Ising network of six spins with a mode that reaches two spins

With Pauli matrices X, Y, Z, and no cut-off on the quanta, whose energy is the unit,
H = h + a†a + gV(a + a†), g = 1,
h = 0.5(X₁ + X₂ + X₃ + X₄ + X₅ + X₆) + 0.25(Z₁Z₂ + Z₁Z₄ + Z₂Z₃ + Z₂Z₄ + Z₂Z₅ + Z₂Z₆ + Z₃Z₄ + Z₃Z₅ + Z₄Z₅ + Z₄Z₆ + Z₅Z₆),
V = Z₂ + Z₆.
Enclose the lowest energy E.

Bounds are rounded outwards (lower ones down, upper ones up). Gaps come from the printed numbers.

h has the lowest level −3.244. With |A|² = A†A, dropping |a + gV|² leaves h − V² ≥ −6.354, where
V² = 2 + 2Z₂Z₆.
The bound ignores the commutators
C = [h, V] = −i(Y₂ + Y₆),
D = [V, C] = −2(X₂ + X₆),
C†C = 2 + 2Y₂Y₆.

Eigenstates have ⟨[H, Va]⟩ = ⟨(C − V)a − gV²⟩ = 0. Adding cg times this and its adjoint turns the square into |a + g(1 − c)V − gcC|², and leaves h − g²[(1 + c²)V² − c(1 − c)D + c²C†C]. Its lowest level, a lower bound on E for any c, is at least −6.312 at c = 0.03, −6.293 at 0.05, −6.276 at 0.1, −6.313 at 0.15 and −6.439 at 0.2 (near the best of eleven values tried, 20 ms in all). For c = 0.1 the operator is
h − 1.01V² + 0.09D − 0.01C†C = −2.04 + 0.5(X₁ + X₃ + X₄ + X₅) + 0.32(X₂ + X₆) + 0.25(Z₁Z₂ + Z₁Z₄ + Z₂Z₃ + Z₂Z₄ + Z₂Z₅ + Z₃Z₄ + Z₃Z₅ + Z₄Z₅ + Z₄Z₆ + Z₅Z₆) − 0.02Y₂Y₆ − 1.77Z₂Z₆.

The adiabatic bound works with the coordinate q = (a + a†)/2 instead. The zero-point energy of an oscillator of frequency κ gives a†a ≥ (1 − κ²)q² − (1 − κ)/2, and what is left can be minimized at each q. The lowest level of h + 2qV is concave in q, so it lies above its chords, and its slope is at most 4 in size. At q = 0, ±0.4, …, ±2.4 it is at least −3.244, −4.045, −5.496, −7.044, −8.618, −10.203, −11.792. With κ = 0.05 the worst piece is −2.278 − 3.9625q + 0.9975q² − 0.475, at q ≈ 1.986, so E ≥ −6.689. A finer and wider grid gives −6.688 at κ = 0.05, and a coherent state at q = 2 gives E ≤ −6.202.

Ritz gives −4.051 with 1 quantum, −4.754 with 2, −5.610 with 4, −6.149 with 8 and −6.2068704 with 16. From below, E ≥ x if every 64×64 pivot Fₙ = h + n − x − (n + 1)g²VFₙ₊₁⁻¹V is positive, where a completed square shows Fₙ ≥ n/2 for large n. With that and Ritz at 34 quanta, E is in [−6.2068803, −6.2068802] (0.1 s). Relative to the shift from h's level (≈ 2.96) the gaps are 5.0% (square), 2.3% (commutator) and 16% (adiabatic).

uncertified means | h | V² | D | C†C
lowest level at c = 0 | −2.56 | 3.79 | 1.65 | 0.70
at c = 0.1 | −2.42 | 3.91 | 1.09 | 0.70
Ritz state, with ⟨a†a⟩ ≈ 3.9 | −2.27 | 3.96 | 0.54 | 2.00

As g varies, with the lower bounds on the left:
g | square | commutator (c) | adiabatic (κ) | E | coherent state
0.25 | −3.353 | −3.324 (0.25) | −3.348 (0.8) | [−3.297, −3.296] | −3.243
0.5 | −3.780 | −3.683 (0.2) | −3.828 (0.3) | [−3.564, −3.563] | −3.404
0.75 | −4.754 | −4.644 (0.15) | −4.974 (0.1) | [−4.524, −4.523] | −4.501
1 | −6.354 | −6.276 (0.1) | −6.688 (0.05) | [−6.207, −6.206] | −6.202
1.5 | −11.235 | −11.198 (0.05) | −11.666 (0.05) | [−11.169, −11.168] | −11.167
2 | −18.193 | −18.172 (0.03) | −18.656 (0) | [−18.156, −18.155] | −18.155